Raising a lower bound with dressed operators: one C–N π bond and one C–O σ bond of cyanic acid with its O–C bond stretched to 2.05 Å

Cyanic acid (CHNO, SMILES OC#N), with its O–C bond stretched from 1.28 to 2.05 Å. Bond lengths in Å: C–N 1.14. We keep 4 electrons in 4 atom-centred combinations of RHF/cc-pVDZ orbitals, and freeze the other 18. They are 1 = p(O→C), 2 = sp(C→O), 3 = p(C), 4 = p(N).

Let a_p and b_p remove an up and a down electron from orbital p, and E_pq = a_p†a_q + b_p†b_q. Then H = Σ h_pq E_pq + ½ Σ (pq|rs) (E_pq E_rs − δ_qr E_ps) is defined by these rounded integrals, with h_pq = h_qp and (pq|rs) = (qp|rs) = (rs|pq). Any others are set to zero. That can drop small repulsion integrals, apart from their mean field, which we add to h. With that and the rounding, this H is only a model of the active space. Energies are in millihartree.
h11 = −1429, h22 = −1840, h33 = −1598, h44 = −1381, h12 = −132, h13 = 1, h14 = −3, h23 = −1, h34 = −186
(11|11) = 808, (11|22) = 353, (11|33) = 269, (11|44) = 179, (22|22) = 712, (22|33) = 576, (22|44) = 320, (33|33) = 636, (33|44) = 387, (44|44) = 752
(12|12) = 8, (23|23) = 70, (24|24) = 4, (34|34) = 8
(11|12) = −22, (11|23) = 2, (11|34) = −7, (22|34) = −18, (33|12) = −6, (33|13) = 2, (33|23) = 4, (33|34) = −4, (44|12) = −7, (44|34) = −9
(23|24) = −11

E₀ is the lowest energy of this finite-basis H for 4 electrons with total spin 0. ⟨H⟩ is linear in the moments γ_pq = ⟨E_pq⟩ and Γ(pq|rs) = ⟨E_pq E_rs⟩ − δ_qr γ_ps, the spin-free one- and two-electron reduced density matrices (RDMs). As H is real, we can take the state to be real, with γ_pq = γ_qp and Γ(pq|rs) = Γ(rs|pq) = Γ(qp|sr). Minimizing ⟨H⟩ over all values of the moments that meet a chosen set of necessary conditions is a semidefinite program, and gives a lower bound (the variational 2-RDM method, or bootstrap).

Our operators are the excitations E_pq, the triplet excitations M_pq = √6 b_p†a_q, the singlet pairs S_pq = b_q a_p + b_p a_q, the triplet pairs T_pq = √6 a_q a_p, the hole pairs S† and T†, and c_p = √2 a_p and c†. The square roots only clear fractions. Averaging a state over all directions of its spin leaves γ and Γ unchanged, so we always do so, for trial states too. Then γ and Γ determine the averages of our operators' products. Normal ordering gives
⟨E_pq†E_rs⟩ = δ_pr γ_qs + Γ(qp|rs)
⟨M_pq†M_rs⟩ = 3δ_pr γ_qs − Γ(qp|rs) − 2Γ(qs|rp)

The N-representability conditions that we impose are:
- Sum rules, two for the number of electrons and one for the total spin: Σ γ_pp = 4, Σ_r Γ(pq|rr) = 3γ_pq and Σ_r Γ(pr|rq) = 0.
- Box bounds: 0 ≤ γ_pp ≤ 2, 0 ≤ Γ(pp|qq) ≤ 4, and any other γ is within ±1 and Γ within ±2.
- ⟨A†A⟩ ≥ 0 for each single operator A above.
- The square O†O has ⟨O†O⟩ ≥ 0 for every real combination O of the operators in a chosen basis, so that their moment matrix ⟨A†B⟩ is positive semidefinite. It has a block for each type of operator, and the constant 1 counts as type E. Complete blocks give the P (S, T), Q (S†, T†) and G (E, M) conditions.

This H is small enough to diagonalize, so we do that first. To make a trial state, we take the main kets of the exact lowest state, and optimize and round their amplitudes. This trial state, which we don't normalize, gives an upper bound. In its kets, pq creates the singlet pair a_p†b_q† + a_q†b_p†, and pp creates a_p†b_p†.
ψ = 50|12 34⟩ + 35|12 44⟩ + 30|12 33⟩ + 26|22 34⟩ + 25|11 34⟩ + 23|22 44⟩ + 18|11 33⟩ + 17|11 44⟩ + 15|22 33⟩ + 6|14 23⟩
Its energy is U ≈ −4657.148, and its correlation energy, counted from the determinant of its most occupied natural orbitals, is 91. The orbitals hold 0.99, 1.01, 0.95 and 1.05 electrons. By the gap we mean U minus the lower bound, and by a gain or loss a rise or fall of the lower bound. We also solve with complete blocks beforehand, and use that bound and E₀ to judge our progress and decide when to stop.

We start with these operators in the basis:
Complete blocks: S, S†, T†
The bound is then −4713.8.

The solver's cost grows with the size of the moment matrix, so here we add dressed operators: fixed combinations of up to 8 terms, each of which takes only one row. To find candidates, we take the matrix that each block would have if it were complete, as 1 − θ times its value at the minimizer plus θ times its value in ψ. We search it for small submatrices with a negative eigenvalue, and round the lowest eigenvectors of the most promising. There are three ways to use each: imposing only its own square, adding it to the basis as one operator, so that it can mix with the others in its block, and adding each of its terms separately. Each way includes the one before. At each step we try each candidate as one operator, and keep the one that gains most. Afterwards we compare the three ways for the winner and a random sample of the others. Choices are made before rounding, and ties or very near ties are broken arbitrarily. Gains, losses and computed bounds follow from the rounded gaps, so a very small gain or loss shows as zero. Moments, matrix entries, weights and other diagnostics are each rounded from unrounded values, so they can disagree in the last digits, or show as zero when small. Numbers are computed in floating point unless they are called proved. Proved bounds are rounded outwards, and the windows between them come from the printed numbers, as do percentages. By the minimizer we mean the optimal moments, taken near their analytic centre if they aren't unique.

The dual solution is a certificate: it writes ⟨H⟩ as the bound plus nonnegative terms, such as weighted squares. A term's slack is its value in ψ, so the slacks add up to the gap and show where the bound, or ψ, falls short. In a tight certificate, an operator's square can therefore have a large weight only if the operator nearly annihilates ψ. A certificate's split into squares isn't unique, so squares that we quote in different places can come from different splits. If a square averages to −v at the minimizer, forcing it up to zero should raise the bound by about kv²/2, where k is its stiffness. A new operator often gains more than that, since it allows other squares too. One extra solve gives the stiffness of every square: 1/k = gᵀ(∇²Φ)⁻¹g, where g is the gradient of that average with respect to the independent moments, and Φ = −μ Σ log det is the interior-point solver's barrier, summed over the blocks and scalar inequalities, at the central path's point with μ = gap/200.

Step 1. The gap is 56.7. We try 12 candidates, and show 5.
Slack in each block or other part of the certificate, leaving out any that rounds to zero: S 14, S† 8, T† 35.
Terms with most slack, taking at most one from each block: the square of T23† + 0.9 T14† + 0.55 T24† + 0.48 T13† + … with weight 20 has 21; the square of S44 − 0.75 S34 + 0.36 S33 − 0.35 S23 + … with weight 68 has 6.
The minimizer has Γ(22|44) = 1.58 (1.09 in ψ). For A = E22, B = E44 and C = E21,
⟨A†A⟩ = γ22 + Γ(22|22) = 1.26
⟨A†B⟩ = Γ(22|44) = 1.58, ⟨B†B⟩ = γ44 + Γ(44|44) = 1.30
⟨A†C⟩ = γ12 + Γ(12|22) = 1.28, ⟨B†C⟩ = Γ(12|44) = 0.87, ⟨C†C⟩ = γ11 + Γ(12|21) = 1.77
So O = A − 0.8B − 0.3C has ⟨O†O⟩ = −0.63, against 0.26 in ψ.
θ | O | ⟨O†O⟩ | in ψ | k | kv²/2 | gain from its square | as one operator | as separate terms
0.7 | E11 − E22 − E33 + 0.9 E44 − 0.5 E43 − 0.4 E12 + 0.4 E21 + 0.4 E34 | −3.2 | 0.14 | 18 | 92 | 40.8 | 40.8 | 46.9
0 | E22 − 0.8 E44 − 0.3 E21 | −0.63 | 0.26 | 130 | 26 | 24.4 | 24.4 | 26.1
0 | M12 − M43 + 0.5 M22 − 0.5 M33 | −0.22 | 0.16 | 9.3 | 0.2 | 0.2 | 0.2 | 0.3
0 | M12 + 0.6 M22 − 0.1 M43 | −0.061 | 0.052 | 99 | 0.2 | 0.2 | 0.2 | 0.3
0.7 | M21 − 0.9 M12 − 0.6 M22 + 0.47 M11 + 0.4 M43 − 0.3 M44 | −0.11 | 0.020 | 24 | 0.1 | 0.2 | 0.2 | 0.3
We keep E11 − E22 − E33 + 0.9 E44 − 0.5 E43 − 0.4 E12 + 0.4 E21 + 0.4 E34. The operator E34 − 1.1 E33 takes an electron from the antibonding combination of p(N) and p(C), φ4 − 1.1φ3 (where φ_p is orbital p), which holds only 0.07 electrons. So its square averages to only 0.21 in ψ, against 1.7 for E34 alone.

Step 2. The gap is 15.93. We try 8 candidates, and show 6.
Slack by part: E 2.2, S 9.0, S† 1.3, T† 3.4.
Terms with most slack: the square of S23 − 0.78 S24 − 0.75 S14 + 0.65 S13 + … with weight 44 has 6.0; the square of E11 − E22 − E33 + 0.9 E44 + … with weight 16 has 2.2.
The minimizer has Γ(13|42) = −0.30 (−0.40 in ψ; coefficient 0 in ⟨H⟩) and Γ(12|34) = 1.02 (0.83 in ψ; coefficient 0 in ⟨H⟩). For A = M21, B = M43, C = M12 and D = M34,
⟨A†A⟩ = 3γ11 − 2Γ(11|22) − Γ(12|21) = 0.56
⟨A†B⟩ = −Γ(12|43) − 2Γ(13|42) = −0.02, ⟨B†B⟩ = 3γ33 − 2Γ(33|44) − Γ(34|43) = 0.69
⟨A†C⟩ = −3Γ(12|12) = −0.71, ⟨B†C⟩ = −Γ(12|34) − 2Γ(14|32) = −0.16, ⟨C†C⟩ = 3γ22 − 2Γ(11|22) − Γ(12|21) = 0.76
⟨A†D⟩ = −Γ(12|34) − 2Γ(14|32) = −0.16, ⟨B†D⟩ = −3Γ(34|34) = −0.86, ⟨C†D⟩ = −Γ(12|43) − 2Γ(13|42) = −0.02, ⟨D†D⟩ = 3γ44 − 2Γ(33|44) − Γ(34|43) = 0.92
So O = A + B + 0.9C + 0.9D has ⟨O†O⟩ = −0.86, against 0.008 in ψ.
θ | O | ⟨O†O⟩ | in ψ | k | kv²/2 | gain from its square | as one operator | as separate terms
0 | E11 − E22 + E33 − E44 + 0.9 E43 − 0.7 E12 + 0.7 E21 − 0.7 E34 | −0.47 | 0.050 | 52 | 5.7 | 2.53 | 2.54 | 6.17
0.7 | E11 − E22 + 0.9 E33 − 0.9 E44 + 0.8 E43 − 0.6 E12 + 0.6 E21 − 0.6 E34 | −0.36 | 0.013 | 59 | 3.8 | 2.60 | 2.65 | 6.17
0.7 | E33 − E44 + 0.7 E43 − 0.6 E34 − 0.1 E12 + 0.1 E21 | −0.13 | 0.018 | 900 | 7.6 | 3.61 | 4.42 | 5.36
0 | M21 + M43 + 0.9 M12 + 0.9 M34 | −0.86 | 0.008 | 18 | 6.7 | 2.94 | 2.94 | 3.83
0 | M34 − 0.7 M33 + 0.3 M21 | −0.14 | 0.042 | 320 | 3.1 | 2.48 | 2.48 | 3.06
0 | M34 + 0.7 M44 + 0.3 M21 | −0.13 | 0.042 | 280 | 2.4 | 2.30 | 2.30 | 2.82
We keep E33 − E44 + 0.7 E43 − 0.6 E34 − 0.1 E12 + 0.1 E21. The operator E43 − 0.9 E44 takes an electron from the antibonding combination of p(C) and p(N), φ3 − 0.9φ4, which holds only 0.07 electrons. So its square averages to only 0.19 in ψ, against 1.6 for E43 alone.

Step 3. The gap is 11.51. We try 10 candidates, and show 5.
Slack by part: E 1.9, S 4.6, S† 3.1, T† 1.9.
Terms with most slack: the square of S23 − 0.66 S24 − 0.31 S14 + 0.23 S13 + … with weight 62 has 4.0; the square of S23† + 0.69 S24† + 0.45 S14† + 0.3 S13† + … with weight 43 has 2.0.
The off-diagonal moments that lower the minimizer's energy most, relative to ψ, are Γ(23|32) = −0.64 (−0.56 in ψ; coefficient 70 in ⟨H⟩, counting every term with this moment), γ12 = 0.847 (0.837 in ψ; coefficient −264 in ⟨H⟩), Γ(22|34) = 0.99 (0.94 in ψ; coefficient −36 in ⟨H⟩) and Γ(23|23) = −0.013 (0.000 in ψ; coefficient 70 in ⟨H⟩).
The minimizer has Γ(14|32) = −0.30 (−0.37 in ψ; coefficient 0 in ⟨H⟩) and Γ(12|34) = 0.93 (0.83 in ψ; coefficient 0 in ⟨H⟩). For A = M21, B = M34, C = M33 and D = M11,
⟨A†A⟩ = 3γ11 − 2Γ(11|22) − Γ(12|21) = 0.63
⟨A†B⟩ = −Γ(12|34) − 2Γ(14|32) = −0.32, ⟨B†B⟩ = 3γ44 − 2Γ(33|44) − Γ(34|43) = 1.04
⟨A†C⟩ = −Γ(12|33) − 2Γ(13|32) = −0.03, ⟨B†C⟩ = 3γ34 − 3Γ(33|34) = 1.47, ⟨C†C⟩ = 3γ33 − 3Γ(33|33) = 2.05
⟨A†D⟩ = −3Γ(11|12) = −1.20, ⟨B†D⟩ = −Γ(11|34) − 2Γ(13|41) = −0.06, ⟨C†D⟩ = −Γ(11|33) − 2Γ(13|31) = −0.33, ⟨D†D⟩ = 3γ11 − 3Γ(11|11) = 2.29
So O = A + 0.9B − 0.5C + 0.4D has ⟨O†O⟩ = −0.39, against 0.065 in ψ.
θ | O | ⟨O†O⟩ | in ψ | k | kv²/2 | gain from its square | as one operator | as separate terms
0 | E14 − E32 − 0.5 E13 − 0.5 E42 + 0.3 E24 + 0.3 E31 | −0.14 | 0.058 | 52 | 0.51 | 0.19 | 0.19 | 0.28
0 | E14 − 0.6 E13 + 0.3 E24 | −0.056 | 0.021 | 240 | 0.38 | 0.14 | 0.14 | 0.19
0 | M34 − 0.9 M12 + 0.8 M21 − 0.8 M43 + 0.7 M11 − 0.5 M33 + 0.5 M44 | −1.0 | 0.13 | 1.6 | 0.80 | 0.50 | 0.50 | 1.42
0 | M21 + 0.9 M34 − 0.5 M33 + 0.4 M11 | −0.39 | 0.065 | 11 | 0.84 | 0.58 | 0.58 | 0.71
0.7 | M34 − 0.9 M12 − 0.9 M43 + 0.8 M11 + 0.8 M21 + 0.7 M44 − 0.5 M33 | −1.1 | 0.02 | 1.5 | 0.91 | 0.60 | 0.60 | 1.42
We keep M34 − 0.9 M12 − 0.9 M43 + 0.8 M11 + 0.8 M21 + 0.7 M44 − 0.5 M33. The operator M33 + 1.1 M43 puts an electron into the bonding combination of p(C) and p(N), φ3 + 1.1φ4, which already holds 1.93 electrons. So its square averages to only 0.21 in ψ, against 2.0 for M33 alone.

Step 4. The gap is 10.91. We try 11 candidates, and show 4.
The minimizer has Γ(13|32) = −0.47 (−0.39 in ψ; coefficient 0 in ⟨H⟩) and Γ(12|34) = 1.03 (0.83 in ψ; coefficient 0 in ⟨H⟩). For A = M21, B = M34, C = M33 and D = M12,
⟨A†A⟩ = 3γ11 − 2Γ(11|22) − Γ(12|21) = 0.64
⟨A†B⟩ = −Γ(12|34) − 2Γ(14|32) = −0.20, ⟨B†B⟩ = 3γ44 − 2Γ(33|44) − Γ(34|43) = 1.14
⟨A†C⟩ = −Γ(12|33) − 2Γ(13|32) = 0.06, ⟨B†C⟩ = 3γ34 − 3Γ(33|34) = 1.46, ⟨C†C⟩ = 3γ33 − 3Γ(33|33) = 1.96
⟨A†D⟩ = −3Γ(12|12) = −0.69, ⟨B†D⟩ = −Γ(12|43) − 2Γ(13|42) = 0.05, ⟨C†D⟩ = −Γ(12|33) − 2Γ(13|32) = 0.06, ⟨D†D⟩ = 3γ22 − 2Γ(11|22) − Γ(12|21) = 0.81
So O = A + B − 0.8C + 0.7D has ⟨O†O⟩ = −0.36, against 0.033 in ψ.
θ | O | ⟨O†O⟩ | in ψ | k | kv²/2 | gain from its square | as one operator | as separate terms
0 | E23 + 0.9 E14 | −0.038 | 0.075 | 240 | 0.17 | 0.09 | 0.10 | 0.11
0.7 | E11 + E22 − E33 − E44 | −0.059 | 0 | 58 | 0.10 | 0.09 | 1.03 | 2.52
0 | M21 + M34 − 0.8 M33 + 0.7 M12 | −0.36 | 0.033 | 9.1 | 0.59 | 0.23 | 0.62 | 0.74
0.7 | M34 + 0.9 M21 + 0.7 M12 − 0.7 M33 | −0.35 | 0.018 | 13 | 0.80 | 0.27 | 0.71 | 0.74
We keep E11 + E22 − E33 − E44. The sum E33 + E44 counts the electrons in p(C) and p(N) together, and that number fluctuates much less than its parts: its variance is 0 in ψ, against 0.32 for E44 alone.

Step 5. The gap is 9.88. We try 10 candidates, and show 5.
The minimizer has Γ(14|32) = −0.408 (−0.374 in ψ; coefficient 0 in ⟨H⟩), γ44 = 1.030 (1.054 in ψ), Γ(13|41) = −0.432 (−0.453 in ψ; coefficient 0 in ⟨H⟩), γ33 = 0.970, γ34 = 0.948, Γ(13|31) = −0.38, Γ(13|32) = −0.417, Γ(14|41) = −0.597 and Γ(23|32) = −0.59. For O = E14 − 0.5 E13 + 0.5 E23,
⟨O†O⟩ = [γ44 + Γ(14|41)] + 0.25[γ33 + Γ(13|31)] + 0.25[γ33 + Γ(23|32)] − [γ34 + Γ(13|41)] + Γ(14|32) − 0.5Γ(13|32) = 0.433 + 0.148 + 0.095 − 0.516 − 0.408 + 0.209 = −0.039, against 0.037 in ψ.
θ | O | ⟨O†O⟩ | in ψ | k | kv²/2 | gain from its square | as one operator | as separate terms
0 | E14 − E32 + 0.6 E23 − 0.6 E41 − 0.4 E13 − 0.4 E42 | −0.14 | 0.080 | 35 | 0.34 | 0.21 | 0.22 | 0.26
0 | E14 − 0.5 E13 + 0.5 E23 | −0.039 | 0.037 | 190 | 0.14 | 0.07 | 0.08 | 0.10
0.7 | E22 − 0.9 E11 + 0.8 E33 − 0.8 E44 − 0.56 E34 + 0.5 E12 − 0.5 E21 + 0.5 E43 | −0.081 | 0.0043 | 210 | 0.69 | 0.34 | 0.97 | 2.11
0.7 | E11 − 0.8 E22 + 0.5 E21 − 0.47 E12 − 0.4 E33 + 0.2 E34 | −0.041 | 0.0069 | 260 | 0.22 | 0.09 | 0.64 | 2.11
0.7 | M21 + 0.9 M34 + 0.5 M12 + 0.5 M43 − 0.3 M33 − 0.2 M22 | −0.12 | 0.007 | 12 | 0.09 | 0.05 | 0.06 | 1.08
We keep E22 − 0.9 E11 + 0.8 E33 − 0.8 E44 − 0.56 E34 + 0.5 E12 − 0.5 E21 + 0.5 E43. The operator E44 − 1.1 E43 takes an electron from the antibonding combination of p(N) and p(C), φ4 − 1.1φ3, which holds only 0.07 electrons. So its square averages to only 0.23 in ψ, against 1.4 for E44 alone.

Step 6. The gap is 8.91. We try 10 candidates, and show 4.
The minimizer has γ33 = 0.90 (0.95 in ψ) and Γ(44|44) = 0.44 (0.38 in ψ). For A = M43, B = M44 and C = M12,
⟨A†A⟩ = 3γ33 − 2Γ(33|44) − Γ(34|43) = 0.716
⟨A†B⟩ = 3γ34 − 3Γ(34|44) = 1.187, ⟨B†B⟩ = 3γ44 − 3Γ(44|44) = 1.99
⟨A†C⟩ = −Γ(12|34) − 2Γ(14|32) = −0.13, ⟨B†C⟩ = −Γ(12|44) − 2Γ(14|42) = 0.08, ⟨C†C⟩ = 3γ22 − 2Γ(11|22) − Γ(12|21) = 0.78
So O = A − 0.6B + 0.2C has ⟨O†O⟩ = −0.032, against 0.020 in ψ.
θ | O | ⟨O†O⟩ | in ψ | k | kv²/2 | gain from its square | as one operator | as separate terms
0 | E14 + 0.9 E23 − 0.8 E41 − 0.7 E32 − 0.3 E13 | −0.20 | 0.11 | 29 | 0.58 | 0.52 | 0.54 | 0.58
0 | E23 − E41 + 0.9 E14 − 0.8 E32 | −0.19 | 0.15 | 25 | 0.45 | 0.42 | 0.43 | 0.47
0.7 | M43 + 0.8 M12 + 0.7 M21 − 0.6 M44 | −0.22 | 0.014 | 23 | 0.56 | 0.16 | 0.18 | 0.40
0 | M43 − 0.6 M44 + 0.2 M12 | −0.032 | 0.020 | 830 | 0.42 | 0.22 | 0.25 | 0.34
We keep E14 + 0.9 E23 − 0.8 E41 − 0.7 E32 − 0.3 E13. The operator E13 − 0.9 E14 takes an electron from the antibonding combination of p(C) and p(N), φ3 − 0.9φ4, which holds only 0.07 electrons. So its square averages to only 0.083 in ψ, against 0.58 for E13 alone.

Step 7. The gap is 8.37. We try 10 candidates, and show 4.
Slack by part: E 2.1, M 0.1, S 3.2, S† 0.9, T† 2.1.
Terms with most slack: the square of S23 − 0.49 S14 − 0.44 S24 + 0.17 S11 + … with weight 43 has 2.5; the square of T12† − 0.09 T34† + … with weight 101 has 1.3.
Off the diagonal, the energy is lowered most by Γ(23|32) = −0.590 (−0.563 in ψ; coefficient 70 in ⟨H⟩), Γ(23|23) = −0.009 (0.000 in ψ; coefficient 70 in ⟨H⟩) and Γ(12|44) = 0.92 (0.88 in ψ; coefficient −14 in ⟨H⟩).
The minimizer has Γ(34|44) = 0.531 (0.503 in ψ; coefficient −18 in ⟨H⟩) and Γ(44|44) = 0.42 (0.38 in ψ). For A = M34, B = M44 and C = M21,
⟨A†A⟩ = 3γ44 − 2Γ(33|44) − Γ(34|43) = 1.260
⟨A†B⟩ = −3Γ(34|44) = −1.592, ⟨B†B⟩ = 3γ44 − 3Γ(44|44) = 2.019
⟨A†C⟩ = −Γ(12|34) − 2Γ(14|32) = −0.146, ⟨B†C⟩ = −Γ(12|44) − 2Γ(14|42) = −0.02, ⟨C†C⟩ = 3γ11 − 2Γ(11|22) − Γ(12|21) = 0.59
So O = A + 0.8B + 0.3C has ⟨O†O⟩ = −0.039, against 0.043 in ψ.
θ | O | ⟨O†O⟩ | in ψ | k | kv²/2 | gain from its square | as one operator | as separate terms
0 | E23 − 0.6 E24 + 0.5 E13 − 0.3 E14 − 0.1 E41 | −0.059 | 0.020 | 730 | 1.3 | 0.77 | 1.16 | 1.79
0 | M21 + M34 + 0.8 M12 + 0.7 M43 − 0.4 M33 | −0.36 | 0.033 | 34 | 2.2 | 1.65 | 1.94 | 3.33
0.7 | M21 + M34 + 0.9 M12 + 0.7 M43 − 0.3 M33 | −0.36 | 0.005 | 40 | 2.6 | 1.99 | 2.12 | 3.33
0 | M34 + 0.8 M44 + 0.3 M21 | −0.039 | 0.043 | 410 | 0.31 | 0.33 | 0.50 | 0.75
We keep M21 + M34 + 0.9 M12 + 0.7 M43 − 0.3 M33. To see why M34 and M33 go together, note that M34|12 44⟩ = M33|12 34⟩. These kets have amplitudes 35 and 50 in ψ, so they cancel in M34 − 0.7 M33. Its square averages to 0.033 in ψ, against 1.2 for M34 alone.

Step 8. The gap is 6.25. We try 8 candidates, and show 5.
Off the diagonal, the energy is lowered most by Γ(23|32) = −0.61 (−0.56 in ψ; coefficient 70 in ⟨H⟩), Γ(23|42) = −0.44 (−0.48 in ψ; coefficient −22 in ⟨H⟩) and Γ(11|34) = 0.949 (0.916 in ψ; coefficient −14 in ⟨H⟩).
The minimizer has Γ(23|32) = −0.608 (−0.56 in ψ; coefficient 70 in ⟨H⟩), Γ(23|42) = −0.437 (−0.48 in ψ; coefficient −22 in ⟨H⟩), γ33 = 0.944, γ34 = 0.928, γ44 = 1.06, Γ(14|32) = −0.386, Γ(14|41) = −0.65, Γ(14|42) = −0.42 and Γ(24|42) = −0.41. For O = E23 + 0.4 E14 − 0.4 E24,
⟨O†O⟩ = [γ33 + Γ(23|32)] + 0.16[γ44 + Γ(14|41)] + 0.16[γ44 + Γ(24|42)] + 0.8Γ(14|32) − 0.8[γ34 + Γ(23|42)] − 0.32Γ(14|42) = 0.336 + 0.066 + 0.104 − 0.309 − 0.393 + 0.134 = −0.062, against 0.035 in ψ.
θ | O | ⟨O†O⟩ | in ψ | k | kv²/2 | gain from its square | as one operator | as separate terms
0 | E23 + 0.4 E14 − 0.4 E24 | −0.062 | 0.035 | 990 | 1.9 | 0.50 | 0.61 | 0.80
0 | E41 + 0.4 E31 + 0.4 E32 | −0.060 | 0.035 | 720 | 1.3 | 0.48 | 0.49 | 0.74
0 | E23 − 0.6 E24 + 0.2 E13 | −0.053 | 0.024 | 770 | 1.1 | 0.36 | 0.51 | 0.72
0 | M12 + M34 − 0.4 M33 + 0.4 M44 − 0.3 M11 + 0.3 M22 | −0.13 | 0.010 | 96 | 0.81 | 0.60 | 0.81 | 1.48
0 | M12 + M34 + 0.8 M44 + 0.6 M22 | −0.13 | 0.010 | 90 | 0.76 | 0.58 | 0.76 | 1.23
We keep M12 + M34 − 0.4 M33 + 0.4 M44 − 0.3 M11 + 0.3 M22. Note that M12|22 34⟩ = −M22|12 34⟩. These kets have amplitudes 26 and 50 in ψ, so they cancel in M12 + 0.52 M22. Its square averages to 0.028 in ψ, against 0.75 for M12 alone.

Step 9. The gap is 5.44. We try 10 candidates, and show 4.
Slack by part: E 2.4, M 0.2, S 1.1, S† 0.6, T† 1.1.
Terms with most slack: the square of E14 + 0.9 E23 − 0.8 E41 − 0.7 E32 + … with weight 18 has 2.0; the square of T12† − 0.14 T34† + … with weight 89 has 1.1.
The minimizer has γ33 = 0.921 (0.946 in ψ) and Γ(33|34) = 0.415 (0.426 in ψ; coefficient −8 in ⟨H⟩). For A = M34, B = M12, C = M33 and D = M22,
⟨A†A⟩ = 3γ44 − 2Γ(33|44) − Γ(34|43) = 1.266
⟨A†B⟩ = −Γ(12|43) − 2Γ(13|42) = 0.087, ⟨B†B⟩ = 3γ22 − 2Γ(11|22) − Γ(12|21) = 0.745
⟨A†C⟩ = 3γ34 − 3Γ(33|34) = 1.566, ⟨B†C⟩ = −Γ(12|33) − 2Γ(13|32) = 0.000, ⟨C†C⟩ = 3γ33 − 3Γ(33|33) = 1.959
⟨A†D⟩ = −Γ(22|34) − 2Γ(23|42) = 0.006, ⟨B†D⟩ = −3Γ(12|22) = −1.300, ⟨C†D⟩ = −Γ(22|33) − 2Γ(23|32) = 0.250, ⟨D†D⟩ = 3γ22 − 3Γ(22|22) = 2.321
So O = A + 0.9B − 0.9C + 0.6D has ⟨O†O⟩ = −0.037, against 0.053 in ψ.
θ | O | ⟨O†O⟩ | in ψ | k | kv²/2 | gain from its square | as one operator | as separate terms
0 | E23 + 0.5 E14 − 0.4 E24 | −0.027 | 0.036 | 520 | 0.19 | 0.18 | 0.41 | 0.50
0 | M12 + M34 − 0.9 M33 + 0.6 M22 + 0.2 M23 − 0.19 M24 + 0.1 M13 | −0.042 | 0.068 | 81 | 0.07 | 0.06 | 0.19 | 0.74
0 | M34 + 0.9 M12 − 0.9 M33 + 0.6 M22 | −0.037 | 0.053 | 300 | 0.21 | 0.26 | 0.49 | 0.67
0.7 | M43 − 0.63 M34 − 0.61 M44 + 0.5 M33 + 0.3 M12 − 0.24 M21 − 0.19 M11 | −0.014 | 0.0037 | 2400 | 0.24 | 0.20 | 0.25 | 0.67
We keep M34 + 0.9 M12 − 0.9 M33 + 0.6 M22.

Step 10. The gap is 4.95. We try 9 candidates, and show 6.
The minimizer has Γ(12|34) = 0.88 (0.83 in ψ; coefficient 0 in ⟨H⟩) and γ33 = 0.937 (0.946 in ψ). For A = M43, B = M12, C = M44 and D = M22,
⟨A†A⟩ = 3γ33 − 2Γ(33|44) − Γ(34|43) = 0.8161
⟨A†B⟩ = −Γ(12|34) − 2Γ(14|32) = −0.0988, ⟨B†B⟩ = 3γ22 − 2Γ(11|22) − Γ(12|21) = 0.7629
⟨A†C⟩ = 3γ34 − 3Γ(34|44) = 1.2692, ⟨B†C⟩ = −Γ(12|44) − 2Γ(14|42) = 0.0098, ⟨C†C⟩ = 3γ44 − 3Γ(44|44) = 2.014
⟨A†D⟩ = −Γ(22|34) − 2Γ(23|42) = 0.0075, ⟨B†D⟩ = −3Γ(12|22) = −1.3137, ⟨C†D⟩ = −Γ(22|44) − 2Γ(24|42) = −0.2494, ⟨D†D⟩ = 3γ22 − 3Γ(22|22) = 2.319
So O = A + 0.8B − 0.6C + 0.4D has ⟨O†O⟩ = −0.0051, against 0.015 in ψ.
θ | O | ⟨O†O⟩ | in ψ | k | kv²/2 | gain from its square | as one operator | as separate terms
0.7 | E11 − 0.62 E44 − 0.39 E33 + 0.29 E21 − 0.267 E12 + 0.11 E43 − 0.09 E34 + 0.02 E23 | −0.0028 | 0.00085 | 96000 | 0.38 | 0.30 | 0.38 | 0.61
0.7 | E11 − 0.6 E44 − 0.405 E33 + 0.29 E21 − 0.27 E12 + 0.1 E43 − 0.08 E34 | −0.0021 | 0.00070 | 170000 | 0.37 | 0.26 | 0.34 | 0.43
0 | E14 + 0.7 E23 − 0.33 E13 | −0.010 | 0.045 | 650 | 0.03 | 0.04 | 0.15 | 0.29
0.7 | M43 + 0.68 M12 + 0.47 M33 + 0.31 M22 − 0.215 M44 − 0.108 M34 + 0.036 M14 − 0.023 M13 | −0.0084 | 0.0029 | 3500 | 0.12 | 0.11 | 0.18 | 0.23
0.7 | M43 + 0.75 M12 + 0.44 M33 + 0.36 M22 − 0.16 M44 + 0.02 M14 | −0.0087 | 0.0032 | 3100 | 0.12 | 0.11 | 0.17 | 0.22
0 | M43 + 0.8 M12 − 0.6 M44 + 0.4 M22 | −0.0051 | 0.015 | 1400 | 0.02 | 0.02 | 0.14 | 0.18
We keep E11 − 0.62 E44 − 0.39 E33 + 0.29 E21 − 0.267 E12 + 0.11 E43 − 0.09 E34 + 0.02 E23. The sum E33 + E44 counts the electrons in p(C) and p(N) together, and that number fluctuates much less than its parts: its variance is 0 in ψ, against 0.32 for E33 alone.

Step 11. The gap is 4.57. We try 9 candidates, and show 5.
Off the diagonal, the energy is lowered most by Γ(23|32) = −0.595 (−0.563 in ψ; coefficient 70 in ⟨H⟩), Γ(23|24) = 0.030 (0.000 in ψ; coefficient −22 in ⟨H⟩) and Γ(23|23) = −0.005 (0.000 in ψ; coefficient 70 in ⟨H⟩).
θ | O | ⟨O†O⟩ | in ψ | k | kv²/2 | gain from its square | as one operator | as separate terms
0 | E23 + 0.5 E14 − 0.4 E11 − 0.4 E22 − 0.4 E24 + 0.4 E33 + 0.4 E44 | −0.041 | 0.036 | 140 | 0.12 | 0.10 | 0.27 | 0.42
0.7 | E11 − E44 + 0.4 E43 − 0.34 E34 + 0.31 E21 − 0.28 E12 − 0.19 E23 + 0.15 E24 | −0.010 | 0.0035 | 910 | 0.05 | 0.04 | 0.11 | 0.36
0 | M12 + 0.7 M43 + 0.6 M22 + 0.6 M34 + 0.1 M13 − 0.1 M33 + 0.03 M41 | −0.016 | 0.031 | 370 | 0.05 | 0.04 | 0.10 | 0.21
0 | M12 + 0.8 M34 − 0.7 M33 + 0.64 M22 + 0.07 M13 | −0.011 | 0.040 | 760 | 0.05 | 0.04 | 0.10 | 0.19
0.7 | M43 + 0.74 M12 − 0.52 M44 − 0.36 M11 + 0.08 M33 + 0.02 M13 | −0.0077 | 0.0029 | 3500 | 0.10 | 0.11 | 0.15 | 0.19
We keep E23 + 0.5 E14 − 0.4 E11 − 0.4 E22 − 0.4 E24 + 0.4 E33 + 0.4 E44. The sum E11 + E22 counts the electrons in p(O→C) and sp(C→O) together, and that number fluctuates much less than its parts: its variance is 0 in ψ, against 0.23 for E22 alone.

With 11 dressed operators, the bound is −4661.45 and the gap is 4.30. We stop here, because the gap meets our target of 4.56. We did try 6 more candidates, which would have gained up to 0.10, but we leave them out. The operators' squares alone would leave a gap of 7.40, and their separate terms (22 operators) would leave 3.90.
For comparison, a greedy search with up to 11 plain operators, which also adds many operators at once and prunes them, picks these, with the gap after each: E22, E43 and E44 → 28.02; E33 and E34 → 10.77; M11, M21 and M34 → 9.47; the constant → 8.21; E14 and E23 → 7.60.

Completing every block, which gives all of P, Q and G, would leave a gap of 3.85. Adding the T1 and T2 conditions as well, ⟨O†O + OO†⟩ ≥ 0 for every cubic O, would leave 0.396.

The sum-of-squares certificate for the conditions that we chose, rounded to rational numbers and verified in exact arithmetic, proves E₀ ≥ −4661.46. These are some of its main squares:
weight | operator | slack
42 | S33 − 0.38 S34 + 0.36 S22 − 0.35 S44 + … | 0.28
30 | S11 − 0.67 S12 + 0.29 S22 − 0.11 S34 + … | 0.16
26 | S22† + 0.59 S12† + 0.28 S33† + 0.16 S34† + … | 0.19
14 | S11† + 0.59 S12† + 0.11 S33† + 0.09 S23† + … | 0.12
14 | S23 − 0.75 S24 + 0.69 S14 − 0.6 S13 + … | 0.19
12 | S44 − 0.76 S34 + 0.44 S22 − 0.19 S12 + … | 0.10

With the trial state, we have proved −4661.46 ≤ E₀ ≤ −4657.14, a window of 4.32, or 4.7% of ψ's correlation energy. Our earlier diagonalization gave E₀ ≈ −4657.52, so the lower bound is off by 3.94 and the upper by 0.38.